Extended Bose–Hubbard model on the honeycomb lattice at filling 1/2

Each site of the infinite honeycomb lattice holds any number of bosons, n = b†b. A site has 3 neighbours.
H = −Σ_⟨ij⟩ K_ij + 3 Σ_⟨ij⟩ n_i n_j + Σ u_i, with K_ij = b_i†b_j + h.c. and u = 15n(n − 1).
Bound e, the lowest energy per site at mean density ⟨n⟩ = 1/2.

Bounds and percentage ranges are rounded outwards (lower ends down, upper ends up). Gaps and other percentages come from the printed numbers.

Anderson's bound writes H as a sum of overlapping cluster Hamiltonians h, each at least its lowest level. Single bonds need no chemical potential here. Each h conserves N = Σ n, so small N can be diagonalized (levels at or near the minimum are rounded down, to certified floors). For the tail of large N, h is bounded by a sum of one-site floors, since ±K_ij ≤ n_i + n_j, and n_i n_j ≥ 0.
A bond has h = −K₁₂ + 3n₁n₂ + (1/3)(u₁ + u₂). On |1, 1⟩, |2, 0⟩ (symmetrized) it is [3, −2; −2, 10]. For N = 0…2 the lowest levels are 0, −1.0001, 2.469. For whole n the floor is 5n² − 6n ≥ 9n − 10 on each end, so h ≥ 9N − 20, which is at least 7 from N = 3 on. So e ≥ 3/2 × (−1.0001) ≥ −1.501.

For the star of bonds around a site, let h be 0.45u − 2.01n at the centre, plus the mean of 0.55u − 2n − 1.5K + 4.5n n_centre over its 3 neighbours. For N = 0…5 the lowest levels are 0, −2.4343, −2.357, −2.425, −0.149, 5.457. For whole n the floor is 6.75n² − 10.26n ≥ 5n − 8.51 on the centre and 2.75n² − (47/12)n ≥ 5n − 41/6 on each of 3 tips, so h ≥ 5N − 29.01, which is at least 0.99 from N = 6 on. The stars add up to H with u replaced by u − 4.01n, so e ≥ 2.005 − 2.4343 ≥ −0.430.

Trial states bound e from above. The best Gutzwiller product of one-site states that was found has n = 1 on 1 of 2 sites, and n = 0 on 1 of 2 sites. On-site energy 0, neighbours' interaction 0 and hopping 0 give, allowing 0.001 for rounding errors, e ≤ 0.001. Products of clusters of 2 sites, holding 1/3 of the bonds, give −0.083. Those of 4 sites, holding 1/2 of the bonds, give −0.123.

In the table, a cluster's bonds first have equal weights within a class, each with its share of its ends. Then each u, n, K_ij and n_i n_j gets its own weight. The chemical potential is optimized for every entry. Sectors up to the listed N are certified one by one, on symmetric states, which hold the lowest level by Perron–Frobenius. A double star is a bond and every bond that touches it. A ball of radius 2 has the sites within two steps of one, and their bonds. An asterisk means that the tail's floor is reached, so a higher N could do better. Gaps from the reweighted bounds to −0.123 are relative to T = 0.243, the size of the hopping energy in the cluster product.
clusters | sites | N ≤ | states in the largest sector | e ≥ (equal) | e ≥ (reweighted) | gap | seconds
bonds | 2 | 24 | 13 | −1.501 | −1.501 | 567% | 0.06
stars | 4 | 6 | 23 | −0.425 | −0.425 | 124% | 0.07
double stars | 6 | 9 | 364 | −0.454 | −0.402 | 115% | 0.3
hexagons | 6 | 9 | 185 | −0.564 | −0.564 | 181% | 0.08
balls of radius 2 | 10 | 14 | 33412 | −0.379 | −0.308* | 76% | 10

For the balls of radius 2, leaving the weights of n, of u or of the bonds unoptimized gives −0.345, −0.311 or −0.379. With all weights free, also making equivalent sites agree on every P(n) up to n = 4 adds nothing visible. Thus −0.308 ≤ e ≤ −0.123, and the Gutzwiller bound is too high by 51% to 128% of T.

With the hopping scaled by s, using reweighted double stars:
s | e ≥ | Gutzwiller e ≤ | its largest |⟨b⟩|
1/4 | −0.019 | 0.001 | 0
1/2 | −0.087 | 0.001 | 0
3/4 | −0.216 | 0.001 | 0
5/4 | −0.627 | 0.001 | 0
3/2 | −0.878 | −0.176 | 0.57
2 | −1.431 | −0.687 | 0.59
As e is concave in s, the true hopping energy at s = 1 is at least (−1.431 + 0.123)/1 = −1.308 and at most (−0.123 + 0.019)/0.75 < −0.138.